A particle on an open chain of four sites with three leads

A particle hops with amplitude −1 along the bonds 1–2, 2–3, 3–4, and along semi-infinite chains: one at site 1, one at site 2 and one at site 3. The graph's sites have energies ε, and the chains' sites 0. Is the bottom of the spectrum, E₀, a bound state below the band edge −2?
  (a) ε = (0, 1, −1, 0)
  (b) ε = (0, 0, 0, 0)
  (c) ε = (0, 0, 1, 0)
  (d) ε = (0, 1, 0, 0)

Bounds are rounded outwards (lower ones down, upper ones up). Percentages come from the rounded numbers as printed.

(a) No hopping is positive, so for any positive ψ, H minus the ratios Hψ/ψ is a sum of squares. The least ratio is therefore a lower bound, even if ψ is not normalizable. Let ψ change by a factor x with each step out along a chain, where the ratio is then −x − 1/x. With x = 6/11 and ψ = (7, 13, 30, 13), Hψ on the graph is
  −13 − 42/11 = −185/11, 13 − 7 − 30 − 78/11 = −342/11, −30 − 13 − 13 − 180/11 = −796/11, −30
The least ratio is −398/165 there and −157/66 outside, so E₀ ≥ −398/165 ≥ −2.4122.

For an upper bound, take x = 1/2 and ψ = (1, 2, 5, 2). A chain at site i has the amplitudes ψᵢx, ψᵢx², …, which add ψᵢ²x²/(1 − x²) to the squared norm and −2ψᵢ²x/(1 − x²) to the energy. Over the chains Σψᵢ² = 30, so ⟨H⟩ = [−2(2 + 10 + 10) + 4 − 25 − 30·(4/3)]/[34 + 30·(1/3)] = −105/44 ≤ −2.3863. As that is below −2, the particle binds.

Hence −2.4122 ≤ E₀ ≤ −2.3863, a gap of 6.7% of the trial state's binding energy (2.3863 − 2 = 0.3863). Numerically (uncertified) E₀ ≈ −2.3912, so the lower bound has 81% of the slack.

(b) With x = 7/11 and ψ = (16, 25, 23, 11), Hψ is
  −25 − 112/11 = −387/11, −16 − 23 − 175/11 = −604/11, −25 − 11 − 161/11 = −557/11, −23
The least ratio is −557/253 there and −170/77 outside, so E₀ ≥ −170/77 ≥ −2.2078.

For an upper bound, take x = 2/3 and ψ = (5, 8, 7, 3). Over the chains Σψᵢ² = 138, so ⟨H⟩ = [−2(40 + 56 + 21) − 138·(12/5)]/[147 + 138·(4/5)] = −314/143 ≤ −2.1958. As that is below −2, the particle binds.

Hence −2.2078 ≤ E₀ ≤ −2.1958, a gap of 6.1% of the trial state's binding energy (2.1958 − 2 = 0.1958). Numerically E₀ ≈ −2.1974, so the lower bound has 87% of the slack.

(c) With x = 3/4 and ψ = (22, 29, 16, 8), Hψ is
  −29 − 33/2 = −91/2, −22 − 16 − 87/4 = −239/4, 16 − 29 − 8 − 12 = −33, −16
The least ratio is −91/44 there and −25/12 outside, so E₀ ≥ −25/12 ≥ −2.0834.

For an upper bound, take x = 3/4 and ψ = (3, 4, 2, 1). Over the chains Σψᵢ² = 29, so ⟨H⟩ = [−2(12 + 8 + 2) + 4 − 29·(24/7)]/[30 + 29·(9/7)] = −976/471 ≤ −2.0721. As that is below −2, the particle binds.

Hence −2.0834 ≤ E₀ ≤ −2.0721, a gap of 16% of the trial state's binding energy (2.0721 − 2 = 0.0721). Numerically E₀ ≈ −2.0735, so the lower bound has 88% of the slack.

(d) With x = 4/5 and ψ = (11, 13, 18, 9), Hψ is
  −13 − 44/5 = −109/5, 13 − 11 − 18 − 52/5 = −132/5, −13 − 9 − 72/5 = −182/5, −18
The least ratio is −132/65 there and −41/20 outside, so E₀ ≥ −2.05.

For an upper bound, take x = 5/6 and ψ = (5, 6, 8, 4). Over the chains Σψᵢ² = 125, so ⟨H⟩ = [−2(30 + 48 + 32) + 36 − 125·(60/11)]/[141 + 125·(25/11)] = −2381/1169 ≤ −2.0367. As that is below −2, the particle binds.

Hence −2.05 ≤ E₀ ≤ −2.0367, a gap of 36% of the trial state's binding energy (2.0367 − 2 = 0.0367). Numerically E₀ ≈ −2.0371, so the lower bound has 97% of the slack.